One electron on the bare nuclei of C₆H₇NO (SMILES COc1ccccn1)

The 15 nuclei of C₆H₇NO are fixed by this idealized Z-matrix, in bohr and degrees:
C1
O2 C1 2.7
C3 O2 2.6 C1 113
C4 C3 2.6 O2 116 C1 180
C5 C4 2.65 C3 118 O2 180
C6 C5 2.65 C4 119 C3 0
C7 C6 2.6 C5 118 C4 0
N8 C7 2.55 C6 124 C5 0
H9 C1 2.05 O2 108 C3 180
H10 C1 2.05 O2 111 C3 −60
H11 C1 2.05 O2 111 C3 60
H12 C4 2.05 C3 120 O2 0
H13 C5 2.05 C4 120 C3 180
H14 C6 2.05 C5 121 C4 180
H15 C7 2.05 C6 121 C5 180
One nonrelativistic electron in ℝ³ has H = −½Δ − Σ Zᵢ/rᵢ in atomic units. We enclose the deepest levels of this ion, C₆H₇NO⁵⁷⁺.

Bounds are rounded outwards (lower ones down, upper ones up). Percentages come from the printed numbers.

Near a nucleus Z, the other 14 attract by Φ + U₁ + U₂ + …, where the multipole Uₗ has the angular mean square (Mₗrˡ)²/(2l+1), so M₁ is the field. Its 1s level should be near e = −Z²/2 − Φ. Distances are shown rounded, but all sums use them unrounded.
C1: Φ = 8/2.7 + 6/4.42 + 6/6.80 + 6/8.92 + 6/9.20 + 6/7.48 + 7/4.93 + 3×1/2.05 + 1/7.47 + 1/10.8 + 1/11.2 + 1/8.55 ≈ 10.646, so e ≈ −28.646. The fields, 1.1 from O2, 0.31 from C3, 0.29 from N8, 0.24 from H9 and 10 more, combine to M₁ = 1.69; M₂ = 0.371 and M₃ = 0.244.
O2: Φ = 6/2.7 + 6/2.6 + 6/4.41 + 6/6.83 + 6/7.75 + 6/6.74 + 7/4.45 + 1/3.86 + 2×1/3.93 + 1/4.80 + 1/8.49 + 1/9.80 + 1/8.33 ≈ 11.321, so e ≈ −43.321. The fields, 0.89 from C3, 0.82 from C1, 0.35 from N8, 0.31 from C4 and 10 more, combine to M₁ = 1.71; M₂ = 0.531 and M₃ = 0.218.
C3: Φ = 6/4.42 + 8/2.6 + 6/2.6 + 6/4.50 + 6/5.16 + 6/4.34 + 7/2.54 + 2×1/6.15 + 2×1/4.96 + 1/4.04 + 1/6.37 + 1/7.20 ≈ 14.647, so e ≈ −32.647. The fields, 1.2 from O2, 1.1 from N8, 0.89 from C4, 0.32 from C7 and 10 more, combine to M₁ = 0.382; M₂ = 0.770 and M₃ = 0.365.
C4: Φ = 6/6.80 + 8/4.41 + 6/2.6 + 6/2.65 + 6/4.57 + 6/5.16 + 7/4.54 + 1/8.26 + 2×1/7.41 + 1/2.05 + 1/4.08 + 1/6.44 + 1/7.20 ≈ 12.705, so e ≈ −30.705. The fields, 0.89 from C3, 0.85 from C5, 0.41 from O2, 0.34 from N8 and 10 more, combine to M₁ = 1.62; M₂ = 0.580 and M₃ = 0.250.
C5: Φ = 6/8.92 + 8/6.83 + 2×6/4.50 + 2×6/2.65 + 7/5.27 + 1/10.6 + 2×1/9.23 + 1/4.12 + 1/2.05 + 1/4.10 + 1/6.39 ≈ 11.807, so e ≈ −29.807. The fields, 0.85 from C4, 0.85 from C6, 0.30 from C3, 0.30 from C7 and 10 more, combine to M₁ = 1.66; M₂ = 0.512 and M₃ = 0.241.
C6: Φ = 6/9.20 + 8/7.75 + 6/5.16 + 6/4.57 + 6/2.65 + 6/2.6 + 7/4.55 + 1/11.1 + 2×1/9.16 + 1/6.45 + 1/4.10 + 1/2.05 + 1/4.06 ≈ 11.714, so e ≈ −29.714. The fields, 0.89 from C7, 0.85 from C5, 0.34 from N8, 0.29 from C4 and 10 more, combine to M₁ = 1.69; M₂ = 0.517 and M₃ = 0.247.
C7: Φ = 6/7.48 + 8/6.74 + 6/4.34 + 6/5.16 + 6/4.50 + 6/2.6 + 7/2.55 + 1/9.51 + 2×1/7.22 + 1/7.20 + 1/6.38 + 1/4.06 + 1/2.05 ≈ 12.333, so e ≈ −30.333. The fields, 1.1 from N8, 0.89 from C6, 0.32 from C3, 0.30 from C5 and 10 more, combine to M₁ = 1.72; M₂ = 0.603 and M₃ = 0.287.
N8: Φ = 6/4.93 + 8/4.45 + 6/2.54 + 6/4.54 + 6/5.27 + 6/4.55 + 6/2.55 + 1/6.97 + 2×1/4.82 + 1/6.37 + 1/7.32 + 1/6.39 + 1/3.89 ≈ 12.770, so e ≈ −37.270. The fields, 0.93 from C3, 0.92 from C7, 0.40 from O2, 0.29 from C4 and 10 more, combine to M₁ = 1.68; M₂ = 0.621 and M₃ = 0.238.

Cutting space into disjoint balls and their exterior, with Neumann conditions, lowers every level. For a nucleus alone in a ball of radius d, the slopes of hydrogen's regular s and p solutions at Zd give floors, in units of Z²: O (d = 0.7) has its first two levels above −0.503×64 and −0.181×64; N (d = 0.8) has its first two levels above −0.503×49 and −0.181×49; C (d = 0.8) has its first two levels above −0.509×36 and −0.193×36; H (d = 0.6) has no level under −2.557. In C3's ball the others attract by at most Σ Z/(distance − 0.8) ≈ 6/3.62 + 8/1.8 + 6/1.8 + 6/3.70 + 6/4.36 + 6/3.54 + 7/1.74 + 2×1/5.35 + 2×1/4.16 + 1/3.24 + 1/5.57 + 1/6.40, which rounds up to 19.7. The exterior's potential is harmonic, so it is lowest on some ball's surface. For each ball, here are that attraction, the floors under its first two levels, and the floor under the potential on its surface.
ball | others | first | second | surface
C1 | 13.8 | −32.2 | −20.8 | −21.3
O2 | 14.1 | −46.3 | −25.7 | −25.6
C3 | 19.7 | −38.1 | −26.7 | −27.2
C4 | 16.6 | −35.0 | −23.6 | −24.1
C5, C6 | 15.3 | −33.7 | −22.3 | −22.8
C7 | 16.2 | −34.6 | −23.2 | −23.7
N8 | 16.6 | −41.3 | −25.5 | −25.4
H12 (the worst H) | 14.4 | −17.0 | – | −16.1
So at most 8 levels lie under ρ = −27.2, set by C3's surface, and the ground energy is at least −46.3, against −1682 for the united atom.

With that count, Temple's lower bound lies about σ²/(−27.2 − e) under the energy of a trial function with variance σ². A plain 1s has σ² ≈ M₁²/Z² + 9M₂²/2Z⁴ + 45M₃²/Z⁶. The factor 1 + Σ Uₗ(1/(lZ²) + r/((l+1)Z)), over l ≤ L, cancels those multipoles and gains about 9M₁²/4Z⁴ + 15M₂²/2Z⁶ + 525M₃²/8Z⁸.
C1: σ² ≈ 1.69²/36 + 0.371²/288 + 0.244²/1037 ≈ 0.080, and with every remainder bounded it is at most 0.081, costing 0.081/1.45 = 0.056. Polarizing gains 0.0050 + 2.2×10⁻⁵ + 2.3×10⁻⁶, and leaves σ² ≤ 0.0012, 0.00033, 0.00025 for L = 1, 2, 3.
O2: σ² ≈ 1.71²/64 + 0.531²/910 + 0.218²/5825 ≈ 0.046, and with every remainder bounded it is at most 0.047, costing 0.047/16.1 = 0.0029. Polarizing gains 0.0016 + 8.1×10⁻⁶ + 1.9×10⁻⁷, and leaves σ² ≤ 0.00037, 3.1×10⁻⁵, 2.1×10⁻⁵ for L = 1, 2, 3.
C3: σ² ≈ 0.382²/36 + 0.770²/288 + 0.365²/1037 ≈ 0.0062, and with every remainder bounded it is at most 0.0064, costing 0.0064/5.45 = 0.0012. Polarizing gains 0.00025 + 9.5×10⁻⁵ + 5.2×10⁻⁶, and leaves σ² ≤ 0.0023, 0.00017, 1.6×10⁻⁵ for L = 1, 2, 3.
C4: σ² ≈ 1.62²/36 + 0.580²/288 + 0.250²/1037 ≈ 0.074, and with every remainder bounded it is at most 0.075, costing 0.075/3.51 = 0.021. Polarizing gains 0.0046 + 5.4×10⁻⁵ + 2.4×10⁻⁶, and leaves σ² ≤ 0.0017, 0.00028, 0.00019 for L = 1, 2, 3.
C5: σ² ≈ 1.66²/36 + 0.512²/288 + 0.241²/1037 ≈ 0.078, and with every remainder bounded it is at most 0.079, costing 0.079/2.61 = 0.030. Polarizing gains 0.0048 + 4.2×10⁻⁵ + 2.3×10⁻⁶, and leaves σ² ≤ 0.0014, 0.00028, 0.00020 for L = 1, 2, 3.
C6: σ² ≈ 1.69²/36 + 0.517²/288 + 0.247²/1037 ≈ 0.080, and with every remainder bounded it is at most 0.081, costing 0.081/2.51 = 0.032. Polarizing gains 0.0050 + 4.3×10⁻⁵ + 2.4×10⁻⁶, and leaves σ² ≤ 0.0015, 0.00029, 0.00022 for L = 1, 2, 3.
C7: σ² ≈ 1.72²/36 + 0.603²/288 + 0.287²/1037 ≈ 0.084, and with every remainder bounded it is at most 0.085, costing 0.085/3.13 = 0.027. Polarizing gains 0.0051 + 5.8×10⁻⁵ + 3.2×10⁻⁶, and leaves σ² ≤ 0.0019, 0.00035, 0.00024 for L = 1, 2, 3.
N8: σ² ≈ 1.68²/49 + 0.621²/534 + 0.238²/2614 ≈ 0.058, and with every remainder bounded it is at most 0.059, costing 0.059/10.1 = 0.0058. Polarizing gains 0.0026 + 2.5×10⁻⁵ + 6.4×10⁻⁷, and leaves σ² ≤ 0.00084, 8.7×10⁻⁵, 5.7×10⁻⁵ for L = 1, 2, 3.

Lehmann's method treats the 8 functions together: if (H−λ)(H−ρ) is negative on the span of m of them, m levels lie between λ and ρ. Terms between sites are bounded by Cauchy–Schwarz. This and Ritz's upper bounds take 1.4 s of interval arithmetic. The table has each level's enclosure without polarization, its widths before rounding as L grows, and the best enclosure.
level | near | L=0 | widths at L=1, 2, 3 | best | width/Φ
1 | O2 | [−43.3237, −43.3207] | 2×10⁻⁵, 2×10⁻⁶, 1×10⁻⁶ | [−43.322370, −43.322368] | 2×10⁻⁵%
2 | N8 | [−37.2758, −37.2700] | 8×10⁻⁵, 8×10⁻⁶, 5×10⁻⁶ | [−37.272674, −37.272668] | 5×10⁻⁵%
3 | C3 | [−32.6479, −32.6466] | 0.0004, 3×10⁻⁵, 3×10⁻⁶ | [−32.647042, −32.647038] | 3×10⁻⁵%
4 | C4 | [−30.726, −30.704] | 0.0005, 7×10⁻⁵, 5×10⁻⁵ | [−30.70935, −30.70929] | 0.0005%
5 | C7 | [−30.361, −30.333] | 0.0006, 0.0001, 7×10⁻⁵ | [−30.33874, −30.33866] | 0.0006%
6 | C5 | [−29.838, −29.806] | 0.0005, 0.0001, 8×10⁻⁵ | [−29.81187, −29.81178] | 0.0008%
7 | C6 | [−29.747, −29.714] | 0.0006, 0.0001, 9×10⁻⁵ | [−29.71951, −29.71941] | 0.0009%
8 | C1 | [−28.703, −28.646] | 0.0008, 0.0002, 0.0002 | [−28.6517, −28.6514] | 0.003%

The C levels spread over at least 3.99, from C3 up to C1. To more digits C7's e is in [−30.3334447, −30.3334446], so level 5 lies between 0.00521 and 0.00530 below it. The balls' −46.3 was 6.9% too low.